Ising chain of six spins with a uniform cavity mode

With Pauli matrices X, Y, Z, and no cut-off on the quanta, whose energy is the unit,
H = h + a†a + gV(a + a†), g = 0.2,
h = Z₁ + Z₂ + Z₃ + Z₄ + Z₅ + Z₆ + Z₁Z₂ + Z₂Z₃ + Z₃Z₄ + Z₄Z₅ + Z₅Z₆,
V = X₁ + X₂ + X₃ + X₄ + X₅ + X₆.
Enclose the lowest energy E.

Bounds, which may include a small safety margin, are rounded outwards (lower ones down, upper ones up). Gaps come from the printed numbers.

h has the lowest level −5.000. With |A|² = A†A, dropping |a + gV|² leaves h − 0.04V² ≥ −5.403, where
V² = 6 + 2(X₁X₂ + X₁X₃ + X₁X₄ + X₁X₅ + X₁X₆ + X₂X₃ + X₂X₄ + X₂X₅ + X₂X₆ + X₃X₄ + X₃X₅ + X₃X₆ + X₄X₅ + X₄X₆ + X₅X₆).
The bound ignores the commutators
C = [h, V] = 2i(Y₁ + Y₂ + Y₃ + Y₄ + Y₅ + Y₆) + 2i(Y₁Z₂ + Z₁Y₂ + Y₂Z₃ + Z₂Y₃ + Y₃Z₄ + Z₃Y₄ + Y₄Z₅ + Z₄Y₅ + Y₅Z₆ + Z₅Y₆),
D = [V, C] = −4(Z₁ + Z₂ + Z₃ + Z₄ + Z₅ + Z₆) + 8(Y₁Y₂ − Z₁Z₂ + Y₂Y₃ − Z₂Z₃ + Y₃Y₄ − Z₃Z₄ + Y₄Y₅ − Z₄Z₅ + Y₅Y₆ − Z₅Z₆),
C†C = 64 + 8(Z₁ + Z₆) + 16(Z₂ + Z₃ + Z₄ + Z₅) + 8(X₁X₂ + Y₁Y₂ + Z₁Z₃ + Y₁Y₄ + Y₁Y₅ + Y₁Y₆ + X₂X₃ + Y₂Y₃ + Z₂Z₄ + Y₂Y₅ + Y₂Y₆ + X₃X₄ + Y₃Y₄ + Z₃Z₅ + Y₃Y₆ + X₄X₅ + Y₄Y₅ + Z₄Z₆ + X₅X₆ + Y₅Y₆) + 16(Y₁Y₃ + Y₂Y₄ + Y₃Y₅ + Y₄Y₆) + 8(Y₁Y₂Z₃ + Z₁Y₂Y₃ + Y₁Z₂Y₄ + Z₁Y₂Y₄ + Y₁Z₂Y₅ + Z₁Y₂Y₅ + Y₁Z₂Y₆ + Z₁Y₂Y₆ + Y₁Y₃Z₄ + Y₁Z₃Y₄ + Y₁Y₄Z₅ + Y₁Z₄Y₅ + Y₁Y₅Z₆ + Y₁Z₅Y₆ + Y₂Y₃Z₄ + Z₂Y₃Y₄ + Y₂Z₃Y₅ + Z₂Y₃Y₅ + Y₂Z₃Y₆ + Z₂Y₃Y₆ + Y₂Y₄Z₅ + Y₂Z₄Y₅ + Y₂Y₅Z₆ + Y₂Z₅Y₆ + Y₃Y₄Z₅ + Z₃Y₄Y₅ + Y₃Z₄Y₆ + Z₃Y₄Y₆ + Y₃Y₅Z₆ + Y₃Z₅Y₆ + Y₄Y₅Z₆ + Z₄Y₅Y₆) + 16(Y₁Z₂Y₃ + Y₂Z₃Y₄ + Y₃Z₄Y₅ + Y₄Z₅Y₆) + 8(Y₁Z₂Y₃Z₄ + Y₁Z₂Z₃Y₄ + Z₁Y₂Y₃Z₄ + Z₁Y₂Z₃Y₄ + Y₁Z₂Y₄Z₅ + Y₁Z₂Z₄Y₅ + Z₁Y₂Y₄Z₅ + Z₁Y₂Z₄Y₅ + Y₁Z₂Y₅Z₆ + Y₁Z₂Z₅Y₆ + Z₁Y₂Y₅Z₆ + Z₁Y₂Z₅Y₆ + Y₂Z₃Y₄Z₅ + Y₂Z₃Z₄Y₅ + Z₂Y₃Y₄Z₅ + Z₂Y₃Z₄Y₅ + Y₂Z₃Y₅Z₆ + Y₂Z₃Z₅Y₆ + Z₂Y₃Y₅Z₆ + Z₂Y₃Z₅Y₆ + Y₃Z₄Y₅Z₆ + Y₃Z₄Z₅Y₆ + Z₃Y₄Y₅Z₆ + Z₃Y₄Z₅Y₆).

Eigenstates have ⟨[H, Va]⟩ = ⟨(C − V)a − gV²⟩ = 0. Adding cg times this and its adjoint turns the square into |a + g(1 − c)V − gcC|², and leaves h − g²[(1 + c²)V² − c(1 − c)D + c²C†C]. Its lowest level, a lower bound on E for any c, is at least −5.272 at c = 0.1, −5.243 at 0.15, −5.238 at 0.2, −5.258 at 0.25 and −5.312 at 0.3 (near the best of eleven values tried, 30 ms in all). For c = 0.2 the operator is
h − 0.0416V² + 0.0064D − 0.0016C†C.

The adiabatic bound works with the coordinate q = (a + a†)/2 instead. The zero-point energy of an oscillator of frequency κ gives a†a ≥ (1 − κ²)q² − (1 − κ)/2, and what is left can be minimized at each q. The lowest level of h + 0.4qV is concave in q, so it lies above its chords, and its slope is at most 2.4 in size. At q = 0, ±0.2, …, ±1.4 it is at least −5.001, −5.092, −5.21, −5.357, −5.535, −5.745, −5.985, −6.254. With κ = 0.55 the worst piece is −4.916 − 0.735q + 0.6975q² − 0.225, at q ≈ 0.527, so E ≥ −5.335. A finer and wider grid gives −5.328 at κ = 0.6, and a coherent state at q = 0.3 gives E ≤ −5.057.

Ritz gives −5.120 with 1 quantum, −5.1451 with 2 and −5.15139 with 4. From below, E ≥ x if every 64×64 pivot Fₙ = h + n − x − (n + 1)g²VFₙ₊₁⁻¹V is positive, where a completed square shows Fₙ ≥ n/2 for large n. With that and Ritz at 18 quanta, E is in [−5.1515741, −5.1515740] (0.1 s). Relative to the shift from h's level (≈ 0.152) the gaps are 165% (square), 57% (commutator) and 116% (adiabatic).

uncertified means | h | V² | D | C†C
lowest level at c = 0 | −4.94 | 11.55 | 44.76 | 61.92
at c = 0.2 | −4.95 | 11.26 | 43.97 | 64.13
Ritz state, with ⟨a†a⟩ ≈ 0.12 | −4.88 | 10.56 | 42.46 | 72.45

As g varies, with the lower bounds on the left:
g | square | commutator (c) | adiabatic (κ) | E | coherent state
0.05 | −5.023 | −5.013 (0.2) | −5.056 (0.94) | [−5.008, −5.007] | −5.002
0.1 | −5.092 | −5.052 (0.2) | −5.125 (0.85) | [−5.032, −5.031] | −5.010
0.15 | −5.214 | −5.123 (0.2) | −5.211 (0.75) | [−5.077, −5.076] | −5.026
0.2 | −5.403 | −5.238 (0.2) | −5.328 (0.6) | [−5.152, −5.151] | −5.057
0.3 | −6.115 | −5.779 (0.15) | −5.888 (0.15) | [−5.576, −5.575] | −5.424
0.4 | −7.675 | −7.377 (0.1) | −7.687 (0.05) | [−7.239, −7.238] | −7.199